How strongly can an electron–hole liquid bind?

Electrons of charge −1 and principal masses 1, 1 and 2 neutralize holes of charge 1 and principal masses 10, 10 and 30, in three dimensions, with Coulomb forces, in Hartree units. Both are fermions, whose numbers of flavours (spins and valleys, electrons first) are (1, 4), (4, 8), (6, 1), (6, 2) or (8, 2). We bound e, the least energy per hole over all numbers of particles.

The ratios of lower to upper bounds come from the printed numbers, and are rounded up.

Freeze one species, and let the other, with ν flavours and density ρ, move among them. By the Lieb–Thirring inequality its kinetic energy is at least K∫ρ^(5/3), with K = 0.3(6π²/(1.456ν))^(2/3)/m, where the geometric mean mass m is 1.26 for electrons and 14.43 for holes. Each step is rounded to the safe side.

Baxter's inequality bounds the whole Coulomb energy by −pΣ1/Dᵢ, Dᵢ being a moving particle's distance to the nearest frozen one, and p = 3. Add and subtract μ for each moving particle. Minimizing over ρ, the well (p/r − μ)₊ around each frozen particle costs at most w/√μ, with w = (π²/2)(0.6/K)^(3/2)p³. So e ≥ −μ − w/√μ.

Flavours | (1, 4) | (4, 8) | (6, 1) | (6, 2) | (8, 2)
electrons move: K | 2.815 | 1.117 | 0.8527 | 0.8527 | 0.7039
w | 13.12 | 52.46 | 78.65 | 78.65 | 104.9
best μ | 3.50 | 8.83 | 11.6 | 11.6 | 14.0
e ≥ | −10.6 | −26.5 | −34.7 | −34.7 | −42.1
holes move: K | 0.09757 | 0.06146 | 0.2458 | 0.1548 | 0.1548
w | 2032 | 4065 | 508.2 | 1017 | 1017
best μ | 101 | 160 | 40.1 | 63.7 | 63.7
e ≥ | −304 | −482 | −121 | −192 | −192

Thomas–Fermi theory keeps the screening. By Teller's theorem its molecules lie above their separate atoms. For an atom of charge z, any screened potential zχ(br)/r with χ(0) = 1 gives E ≥ −1.6π(0.6/K)^(3/2)z^(5/2)I/√b − z²bJ/2, with I = ∫χ^(5/2)dy/√y and J = ∫χ′²dy. The best b turns that into −cz^(7/3)/K.

χ(y) | I, a Beta function | J | c ≤
(1 − y)⁴, cut at 1 | B(1/2, 11) = 0.5405 | 16/7 | 2.309
(1 − y)⁸, cut at 1 | B(1/2, 21) = 0.3891 | 64/15 | 2.283
(1 + y)^(−3/2) | B(1/2, 13/4) = 1.022 | 9/16 | 2.212
(1 + y)^(−6) | B(1/2, 29/2) = 0.4695 | 36/13 | 2.241

By the Lieb–Oxford inequality, exchange and correlation gain at most 1.64∫ρ^(4/3). A share x of the kinetic energy caps that at 1.64²/(4xK) for each moving particle. So e ≥ −a/(1 − x) − s/x, which at best is −(√a + √s)², with the atoms' a = 2.212/K and s = 0.6724/K. Finally, split H = (T₁ + θV) + (T₂ + (1 − θ)V) to use both kinetic energies. Bounds −A and −B go with the coupling's square, so e ≥ −θ²A − (1 − θ)²B, or −AB/(A + B) at best.

Flavours | (1, 4) | (4, 8) | (6, 1) | (6, 2) | (8, 2)
electrons move: a | 0.7858 | 1.981 | 2.595 | 2.595 | 3.143
s | 0.2389 | 0.6020 | 0.7886 | 0.7886 | 0.9553
e ≥ | −1.90 | −4.77 | −6.25 | −6.25 | −7.57
holes move: a | 22.68 | 36.00 | 9.000 | 14.29 | 14.29
s | 6.892 | 10.95 | 2.736 | 4.344 | 4.344
e ≥ | −54.6 | −86.7 | −21.7 | −34.4 | −34.4
electrons' θ, by Teller | 0.97 | 0.95 | 0.78 | 0.85 | 0.82
e ≥, both, by Baxter | −10.3 | −25.2 | −27.0 | −29.4 | −34.6
e ≥, both, by Teller | −1.84 | −4.53 | −4.86 | −5.29 | −6.21

From above, distant excitons with a spherical 1s orbital and the direction-averaged reduced mass 45/41 give e ≤ −0.5487. Fermi seas at hole density n give tn^(2/3) − un^(1/3), or −u²/(4t) at best.

Flavours | (1, 4) | (4, 8) | (6, 1) | (6, 2) | (8, 2)
t, kinetic | 3.743 | 1.515 | 1.412 | 1.295 | 1.104
u, exchange | 1.491 | 1.033 | 1.413 | 1.226 | 1.179
e ≤, seas | −0.148 | −0.176 | −0.353 | −0.290 | −0.314
best lower/best upper | 3.36 | 8.26 | 8.86 | 9.65 | 11.4

So the matter is stable, and its binding is known to within a factor that runs from 3.36 to 11.4.